Electron capture from hydrogen (n = 2) into Mg¹¹⁺ (n = 16)

An electron in ℝ³ has H = −½Δ − 12/r_A − 1/r_B in atomic units, with A and B fixed R apart. In ξ = (r_A+r_B)/R and η = (r_B−r_A)/R, the level 17vσ of MgH¹²⁺ has axial angular momentum m = 0, no node in ξ and 16 nodes in η, and 18wσ has one more in η (the names are those of the united atom). How close do their energies E come for 60 ≤ R ≤ 80?

Bounds are rounded outwards (lower ones down, upper ones up). Percentages and the tables' bounds on the gap come from the printed numbers.

A's n = 16 parabolic state with n₁ = 0, n₂ = 15 has E ≈ −9/32 − 1/R − 30/R² − 2920/(3R³), and B's n = 2 state with n₂ = 1 has E ≈ −1/8 − 12/R − 36/R² − 72/R³. To order 1/R these uncertified curves meet at 11/(5/32) = 70.4, and with all their terms at 69.8. Their combinations have 15 + 1 = 16 or 17 nodes in η.

With E = −2p²/R², 2r_Ar_B(H−E) is the sum of X = −∂(ξ²−1)∂ + p²(ξ²−1) − 13Rξ on ξ > 1 and Y = −∂(1−η²)∂ + p²(1−η²) − 11Rη on |η| < 1. Both levels use X's lowest eigenvalue α, with Y's 17th or 18th β. Those never coincide, so 17vσ and 18wσ can't cross. As α + β grows with p and vanishes at a level, the level is above a trial energy exactly when α + β > 0 there. On Laguerre and Legendre series, X and Y are diagonal plus a sum of squares. Dropping the squares beyond a cut gives exact floors under α and β, and zeroing the coefficients beyond it gives ceilings.
At R = 68.56 and p = 26.935, 17vσ has α ≤ −856.11 and β ≤ 856.04, so α + β ≤ −0.07, and 18wσ has α ≥ −856.12 and β ≥ 856.23, so α + β ≥ 0.11. In Y, 725.5(1−η²) − 754.2η crests at η = −0.52 with the value 921.5, 65.5 above 17vσ's β ≈ 856.0, so the electron has to tunnel from B to A.

At 68.56, cuts at N Laguerre and L Legendre terms give:
N | L | 17vσ | 18wσ | apart by at least | time
3 | 33 | [−0.676, −0.302] | [−0.675, −0.276] | overlap | 60 ms
3 | 36 | [−0.511, −0.308] | [−0.438, −0.290] | overlap | 60 ms
4 | 39 | [−0.351, −0.308] | [−0.314, −0.302] | overlap | 60 ms
4 | 42 | [−0.3116, −0.3086] | [−0.3088, −0.3076] | overlap | 70 ms
4 | 46 | [−0.308812, −0.308767] | [−0.308617, −0.308571] | 0.00015 | 60 ms
5 | 50 | [−0.308774, −0.308773] | [−0.308579, −0.308578] | 0.000194 | 50 ms

From 60 to 80 the two trade places. The last column has each one's probability (uncertified) of being on B's side of the crest in Y's potential.
R | 17vσ | 18wσ | gap ≤ | on B
60 | [−0.337, −0.336] | [−0.319, −0.318] | 0.019 | 0.99, 0.03
68.3 | [−0.30944, −0.30943] | [−0.30887, −0.30886] | 0.00058 | 0.96, 0.04
68.5 | [−0.30891, −0.30890] | [−0.30867, −0.30866] | 0.00025 | 0.77, 0.23
68.56 | [−0.3087735, −0.3087734] | [−0.3085784, −0.3085783] | 0.000196 | 0.51, 0.49
68.65 | [−0.30865, −0.30864] | [−0.30839, −0.30838] | 0.00027 | 0.16, 0.84
68.8 | [−0.30850, −0.30849] | [−0.30799, −0.30798] | 0.00052 | 0.03, 0.97
80 | [−0.302, −0.301] | [−0.282, −0.281] | 0.021 | <0.01, >0.99

A table says nothing between its rows, but the product RE falls as R grows, by the virial theorem. So on a stretch [x, y] the gap is at least (y × 18wσ's floor at y − x × 17vσ's ceiling at x)/y. For instance,
on [75.1, 80], (75.1×0.304 − 80×0.282)/80 ≥ 0.00338;
on [72.3, 75.1], (72.3×0.305 − 75.1×0.292)/75.1 ≥ 0.00162;
on [70.7, 72.3], (70.7×0.307 − 72.3×0.2987)/72.3 ≥ 0.00150;
on [68.561, 68.588], (68.561×0.30877 − 68.588×0.30853)/68.588 ≥ 0.000118;
on [68.533, 68.561], (68.533×0.308827 − 68.561×0.308577)/68.561 ≥ 0.000123;
on [68.498, 68.533], (68.498×0.3089 − 68.533×0.30863)/68.533 ≥ 0.000112;
on [63.8, 66.1], (63.8×0.3232 − 66.1×0.3109)/66.1 ≥ 0.00105;
on [60, 63.8], (60×0.3367 − 63.8×0.3133)/63.8 ≥ 0.00334.
22 stretches prove a gap of at least 0.000100, 40 stretches (2.2 s) prove 0.000180, and 76 stretches (5.9 s) prove 0.000192. So the least gap is in [0.000192, 0.000196], which fixes it to 2.1%; its top end is 0.16% of hydrogen's n = 2 binding energy.

The slopes of the two series differ by 11/R² + 12/R³ − 2704/R⁴ = 0.00225 at R = 68.6. With that, Landau–Zener theory (no bound) gives even odds of capture in one passage at the radial speed π(0.000196)²/(2 ln 2 × 0.00225) = 3.9×10⁻⁵.